The spinless Salpeter equation for a particle of mass 1 in the exponential well

In the continuum in three dimensions (ħ = c = 1), H = √(p² + 1) + V(r), with V = −0.4e^(−0.05r). Bound the lowest level E for ℓ = 0, 1 and 2. Gaps are relative to the binding energy below 1.

Bounds are rounded outwards (lower ones down, upper ones up). Gaps and other percentages come from the printed numbers.

Two local substitutes for the root give lower bounds. One is Herbst's inequality, which in the sector ℓ is |p| ≥ C/r with C = 2Γ(ℓ/2 + 1)²/Γ(ℓ/2 + ½)². It's applied after √(p² + 1) ≥ s|p| + √(1 − s²) for any s in [0, 1]. The other uses that the square root is operator monotone: for any φ(r), 1 + p² ≥ M = 1 + φ′ + (2ℓ + 2)φ/r − φ², so H ≥ V + √M if M ≥ 0. From above, the root lies below each tangent (1 + p² + μ²)/(2μ), which gives a Schrödinger operator, and Ritz's method can take it exactly in momentum space. All bounds are proved in interval arithmetic. Brackets show the gap to the best bound on the other side.

For ℓ = 0, where the binding energy is about 0.277 (uncertified):
- With C = 2/π and s = 0.22, V + 0.22C/r ≥ −0.2978, with its minimum at r ≈ 2.8, and the mass adds about 0.9755, so E ≥ 0.677 (17%).
- φ = 0.086r e^(−0.1r) gives M = 1 + 0.258e^(−0.1r) − 0.0086r e^(−0.1r) − 0.007396r²e^(−0.2r) and E ≥ 0.7191 (1.5%), tightest at r ≈ 4.9.
- φ = 0.02r e^(−0.1r) + 0.66r/(10 + r) gives M = 1 + 0.06e^(−0.1r) − 0.002r e^(−0.1r) − 0.0004r²e^(−0.2r) + 1.98/(10 + r) − 0.0264r²e^(−0.1r)/(10 + r) − 0.66r/(10 + r)² − 0.4356r²/(10 + r)² and E ≥ 0.7215 (0.60%), tightest at r ≈ 0 and 6.9.
- The best φ solves a Klein–Gordon problem: a validated node count shows 1 + p² ≥ max(0.723132 − V, 0)², so E ≥ 0.723132 (0.0091%).
- The nonrelativistic tangent μ = 1 adds 1 to the level of p²/2 + V, at most −0.2755993, so E ≤ 0.724401 (0.46%).
- The tangent μ = 1.038 adds about 1.0006956 to the level of p²/2.076 + V, at most −0.2769874, so E ≤ 0.723709 (0.21%).
- The radial function e^(−0.29r) has ⟨V⟩ = −390224/1250235 ≈ −0.3121205 and ⟨p²⟩ = 0.0841, so Jensen's inequality would put its kinetic term below 1.0412013. Its momentum density, ∝ p²/(p² + 0.0841)⁴, gives about 1.0394996, so E ≤ 0.727380 (1.5%).
- Polynomials of 4, 6 and 8 terms times e^(−0.8r) give E ≤ 0.72364161, 0.72315733 and 0.72315713 (0.9 s).
So 0.723132 ≤ E ≤ 0.72315713, a gap of 0.0091%. The last Ritz step gained 0.80% of that.

For ℓ = 1, where the binding energy is about 0.229 (uncertified):
- With C = π/2 and s = 0.29, V + 0.29C/r ≥ −0.2211, with its minimum at r ≈ 5.5, and the mass adds about 0.9570, so E ≥ 0.735 (16%).
- φ = 0.54r/(5 + r) gives M = 1 + 2.7/(5 + r) − 0.54r/(5 + r)² − 0.2916r²/(5 + r)² and E ≥ 0.7666 (1.9%), tightest at r ≈ 7.1.
- φ = 0.255r/(5 + r) + 10.3r/(400 + r²) gives M = 1 + 1.275/(5 + r) − 0.255r/(5 + r)² − 0.065025r²/(5 + r)² + 51.5/(400 + r²) − 5.253r²/((5 + r)(400 + r²)) − 126.69r²/(400 + r²)² and E ≥ 0.77057 (0.17%), tightest at r ≈ 3.2 and 8.4.
- The best φ gives E ≥ 0.770942 (0.0085%).
- The nonrelativistic tangent μ = 1 adds 1 to the level of p²/2 + V, at most −0.2272299, so E ≤ 0.772771 (0.80%).
- The tangent μ = 1.05 adds about 1.0011905 to the level of p²/2.1 + V, at most −0.2296424, so E ≤ 0.771549 (0.27%).
- The radial function r e^(−0.33r) has ⟨V⟩ ≈ −0.2776438 and ⟨p²⟩ = 0.1089, so Jensen's inequality would put its kinetic term below 1.0530433. Its momentum density, ∝ p⁴/(p² + 0.1089)⁶, gives about 1.0516990, so E ≤ 0.774056 (1.4%).
- Polynomials of 4, 6 and 8 terms times r e^(−0.6r) give E ≤ 0.77097974, 0.77096167 and 0.77096153 (1 s).
So 0.770942 ≤ E ≤ 0.77096153, a gap of 0.0085%. The last Ritz step gained 0.72% of that.

For ℓ = 2, where the binding energy is about 0.191 (uncertified):
- With C = 8/π and s = 0.32, V + 0.32C/r ≥ −0.1664, with its minimum at r ≈ 7.7, and the mass adds about 0.9474, so E ≥ 0.781 (15%).
- φ = 0.53r/(5 + r) gives M = 1 + 3.71/(5 + r) − 0.53r/(5 + r)² − 0.2809r²/(5 + r)² and E ≥ 0.8053 (2.1%), tightest at r ≈ 9.2.
- φ = 0.2r/(5 + r) + 11.04r/(400 + r²) gives M = 1 + 1.4/(5 + r) − 0.2r/(5 + r)² − 0.04r²/(5 + r)² + 77.28/(400 + r²) − 4.416r²/((5 + r)(400 + r²)) − 143.9616r²/(400 + r²)² and E ≥ 0.80844 (0.44%), tightest at r ≈ 2.5 and 10.
- The best φ gives E ≥ 0.809256 (0.0083%).
- The nonrelativistic tangent μ = 1 adds 1 to the level of p²/2 + V, at most −0.1884659, so E ≤ 0.811535 (1.2%).
- The tangent μ = 1.059 adds about 1.0016435 to the level of p²/2.118 + V, at most −0.1917883, so E ≤ 0.809856 (0.31%).
- The radial function r² e^(−0.35r) has ⟨V⟩ ≈ −0.2467842 and ⟨p²⟩ = 0.1225, so Jensen's inequality would put its kinetic term below 1.0594811. Its momentum density, ∝ p⁶/(p² + 0.1225)⁸, gives about 1.0583864, so E ≤ 0.811603 (1.2%).
- Polynomials of 4, 6 and 8 terms times r² e^(−0.5r) give E ≤ 0.80927546, 0.80927206 and 0.80927184 (1.2 s).
So 0.809256 ≤ E ≤ 0.80927184, a gap of 0.0083%. The last Ritz step gained 1.4% of that.

The step from ℓ = 0 to ℓ = 1 is therefore between 0.047784 and 0.047830.